BN¹¹⁺ at a bond length of 0.15: a lower bound from the local energy, built term by term

An electron moves around two fixed nuclei on the z axis: A, of charge 7, at z = −0.075, and B, of charge 5, at z = 0.075. Its distances are a from A and b from B. E is the ground-state energy. In atomic units, without the constant Coulomb energy between A and B,
  H = −∇²/2 + V, with V = −7/a − 5/b.
A large variational calculation gives E ≈ −54.5674 (computed), and the continuum starts at 0. The task is to prove a lower bound without a basis set.

The configurations are |a − b| ≤ 0.15 ≤ a + b. Let c = (a² + b² − 0.0225)/(2ab), the cosine of the angle between the directions to A and B. The lowest state is unique and has no nodes, so it is a function of a and b. With Δ = ∇²,
  |∇a|² = 1, |∇b|² = 1, ∇a·∇b = c, Δa = 2/a, Δb = 2/b.

The local energy of φ = exp(−S) is
  W = Hφ/φ = V + ΔS/2 − |∇S|²/2.
For any state ψ of this form, integration by parts gives ⟨ψ|H − W|ψ⟩ = ∫|∇ψ − ψ∇φ/φ|²/2 ≥ 0, so E ≥ inf W (Barta's inequality). Here S must be finite inside the region. It may have cusps, but no kink across a surface, which would add a delta function to W. W is concave in the coefficients of S, so optimizing them is a convex problem with one constraint for each configuration, and only a few constraints are active. Adding a multiple of f to S changes W at the rate Δf/2 − ∇S·∇f. It can raise the best bound by at most its coefficient times the sum of these rates, weighted by the active constraints' Lagrange multipliers. Limits are for ε → 0⁺. Where W diverges, the constraint is that its leading coefficient is not negative, and the rates are those of that coefficient. The rates use the printed coefficients. Multipliers and optimized values are only computed. The multipliers add up to 1, apart from those where W diverges, and negligible ones are left out. “Proved” means that W ≥ the bound, with its denominators cleared, was verified rigorously for all configurations by Bernstein subdivision. Proved bounds are rounded down, and the gaps and their percentages come from the bounds and E as printed.

Start with S = αa + βb, for which
  W = (α − 7)/a + (β − 5)/b − α²/2 − β²/2 − αβc.
With β = 5 and α = 7, E ≥ −72 is proved, which leaves a gap of 17 to the computed E.
At the optimum, the active constraints are:
  (1) a = 0.2, b = 0.35 (on the axis, on the side of A): W = −α²/2 − αβ − β²/2 + 5α + 20β/7 − 345/7, multiplier 1
  (2) a = 0.15 + ε, b = ε (at B): εW → β − 5, multiplier 9.1
  (3) a = ε, b = 0.15 + ε (at A): εW → α − 7, multiplier 7
Constraint (1) lies on a = b − 0.15, where
  W = (β − 5)/b − (α + β)²/2 + 20(α − 7)/(20b − 3).

Each new term comes from a scan of simple ones, with constants sized from the variational wave function. Every candidate in turn is added, with all the coefficients roughly optimized, and one is picked by how much of the gap it closes, with a penalty for a long Δf. The other candidates shown are sampled afterwards, favouring those that gain, but leaving out any that beat it or nearly tie. Pairs of the candidates shown are tried too, though some may be skipped. A pair is kept only if it looks clearly better than those tried that include the term picked and have no tiny coefficient. The search also tries dropping a term that it added earlier, or changing any constant in it. These tries are reported only when they are adopted.

Round 1. About 20 candidates are tried for a term γf, including these:
  f = ln(0.65 + a − b), Δf = 2/(a(0.65 + a − b)) − 2/(b(0.65 + a − b)) + 2(c − 1)/(0.65 + a − b)².
  f = b²/(0.02 + b²), Δf = 6/(0.02 + b²) − 14b²/(0.02 + b²)² + 8b⁴/(0.02 + b²)³.
  f = (a − b)⁴, Δf = 8(a − b)³/a − 8(a − b)³/b + 24(1 − c)(a − b)².
  f = (a − b)³, Δf = −6a²/b + 30a + 6b²/a − 30b − 12ac + 12bc.
  f = ln(0.65 − a + b), Δf = −2/(a(0.65 − a + b)) + 2/(b(0.65 − a + b)) + 2(c − 1)/(0.65 − a + b)².
  f = 1/(a² + b²), Δf = −12/(a² + b²)² + 8a²/(a² + b²)³ + 8b²/(a² + b²)³ + 16abc/(a² + b²)³.
With all the coefficients optimized again:
  f | rates at (1), (2), (3) | weighted sum | best γ | bound
  ln(0.65 + a − b) | 4.3, −1.3, 2 | 6.5 | 3.9 | −57.6
  b²/(0.02 + b²) | −8.7, 0, 0 | −8.7 | no gain (meaning under about 1% of what is left to gain)
  (a − b)⁴ | −0.029, −0.014, −0.014 | −0.25 | −100 | −60.9
  (a − b)³ | 0.145, −0.0675, 0.0675 | 0.0033 | no gain
  ln(0.65 − a + b) | −2.7, 2, −1.3 | 6.4 | 4.1 | −56.6
  1/(a² + b²) | 550, 0, 0 | 550 | no gain
Keep ln(0.65 − a + b), so that S = αa + βb + γ ln(0.65 − a + b).
With γ = 4, β = −2.3 and α = 12.2, E ≥ −56.63 is proved, which leaves a gap of 2.1.
At the optimum, the active constraints are:
  (1) a = 0.168, b = 0.113 (on the side of B): multiplier 0.76
  (2) a = 0.066, b = 0.216 (on the axis, on the side of A): multiplier 0.24

Round 2. About 18 candidates are tried for a term δf, including these:
  f = ln(0.2 − a + b), Δf = −2/(a(0.2 − a + b)) + 2/(b(0.2 − a + b)) + 2(c − 1)/(0.2 − a + b)².
  f = ln(0.25 + a − b), Δf = 2/(a(0.25 + a − b)) − 2/(b(0.25 + a − b)) + 2(c − 1)/(0.25 + a − b)².
  f = ln(a + b), Δf = 2/(a(a + b)) + 2/(b(a + b)) − 2(1 + c)/(a + b)².
  f = (a − b)²/(0.01 + (a − b)²).
  f = (a − b)⁶, Δf = 12(a − b)⁵/a − 12(a − b)⁵/b + 60(1 − c)(a − b)⁴.
With all the coefficients optimized again:
  f | rates at (1), (2) | weighted sum | best δ | bound
  ln(0.2 − a + b) | −0.69, −30 | −7.7 | −0.051 | −56.20
  ln(0.25 + a − b) | −17, 110 | 13 | 0.054 | −56.26
  ln(a + b) | −19, −25 | −20 | −0.053 | −55.56
  (a − b)²/(0.01 + (a − b)²) | −18, −30 | −21 | −0.0043 | −56.49
  (a − b)⁶ | 0.00013, −0.0048 | −0.0011 | −150 | −56.46
Keep ln(a + b), so that S = αa + βb + γ ln(0.65 − a + b) + δ ln(a + b).
With δ = −0.053, γ = 4, β = −2.11 and α = 12.36, E ≥ −55.59 is proved, which leaves a gap of 1.0.
At the optimum, the active constraints are:
  (1) a = 0.195, b = 0.14 (on the side of B): multiplier 0.47
  (2) a = 0.092, b = 0.242 (on the axis, on the side of A): multiplier 0.41
  (3) a = 0.1025, b = 0.0475 (between A and B, on the side of B): multiplier 0.12
Constraint (3) lies on a = 0.075 + 0.5ℓ, b = 0.075 − 0.5ℓ for some ℓ, where
  W = −800γ/((13 − 20ℓ)(3 + 20ℓ)) + 800γ/((13 − 20ℓ)(3 − 20ℓ)) − 800γ/(13 − 20ℓ)² + 40(3α + 20δ − 21)/(3(3 + 20ℓ)) + 40(3β + 20δ − 15)/(3(3 − 20ℓ)) − (α − β − 40γ/(13 − 20ℓ))²/2.

Round 3. Try other constants in the term ln(0.65 − a + b), written as ln(0.15 + k − a + b):
  k = 0.1: −58.32
  k = 0.2: −56.85
  k = 1: −55.03
Keep k = 1, so that S = αa + βb + γ ln(1.15 − a + b) + δ ln(a + b).
With δ = −0.055, γ = 12, β = −6.427 and α = 16.603, E ≥ −55.04 is proved, which leaves a gap of 0.47.
At the optimum, the active constraints are:
  (1) a = 0.198, b = 0.138 (on the side of B): multiplier 0.951
  (2) a = 0.0125, b = 0.1375 (between A and B, on the side of A): multiplier 0.04
  (3) a = 0.105, b = 0.045 (between A and B, on the side of B): multiplier 0.009

Round 4. About 18 candidates are tried for a term ηf, including these:
  f = (a − b)³.
  f = 1/(a² + b²).
  f = a/(a + b), Δf = 2/(a(a + b)) − 2(2 + c)/(a + b)² − 2a/(b(a + b)²) + 4a(1 + c)/(a + b)³.
  f = ln(0.25 + a − b).
  f = ln(0.35 − a + b), Δf = −2/(a(0.35 − a + b)) + 2/(b(0.35 − a + b)) + 2(c − 1)/(0.35 − a + b)².
  f = ln(0.01 + a²), Δf = 6/(0.01 + a²) − 4a²/(0.01 + a²)².
  f = b²/(0.05 + b²), Δf = −40(20b² − 3)/(1 + 20b²)³.
With all the coefficients optimized again:
  f | rates at (1), (2), (3) | weighted sum | best η | bound
  (a − b)³ | 0.097, 1.5, 0.56 | 0.16 | 0.67 | −54.98
  1/(a² + b²) | 1800, −10000, −28000 | 1100 | no gain
  a/(a + b) | −0.11, 460, −91 | 17 | no gain
  ln(0.25 + a − b) | −12, 390, −68 | 3.6 | 0.0077 | −55.02
  ln(0.35 − a + b) | 4.67, −144, 27.0 | −1.1 | −0.18 | −54.91
  ln(0.01 + a²) | −38, 280, 83 | −24 | −0.0050 | −55.02
  b²/(0.05 + b²) | −3.2, 32, 54 | −1.3 | −0.018 | −55.01
Keep ln(0.35 − a + b), so that S = αa + βb + γ ln(1.15 − a + b) + δ ln(a + b) + η ln(0.35 − a + b).
With η = −0.18, δ = −0.056, γ = 13.7, β = −7.426 and α = 17.594, E ≥ −54.92 is proved, which leaves a gap of 0.35.

So far, S = 17.594a − 7.426b + 13.7 ln(1.15 − a + b) − 0.056 ln(a + b) − 0.18 ln(0.35 − a + b)
gives E ≥ −54.92. The gap is 2.0% of the first one, and 0.65% of the binding energy. Optimized, all the terms give −54.91, and leaving out one that was added earlier would give:
  without ln(1.15 − a + b): −56.9
  without ln(a + b): −55.95

The search went further. Those steps are left out, as each gained little or was not proved, but they did lead to a better bound. The best one proved is E ≥ −54.87, which leaves a gap of 0.30, and comes from
  S = 17.451a − 7.292b + 13.45 ln(1.15 − a + b) − 0.056 ln(a + b) − 0.15 ln(0.35 − a + b) + 2.3(a − b)⁴.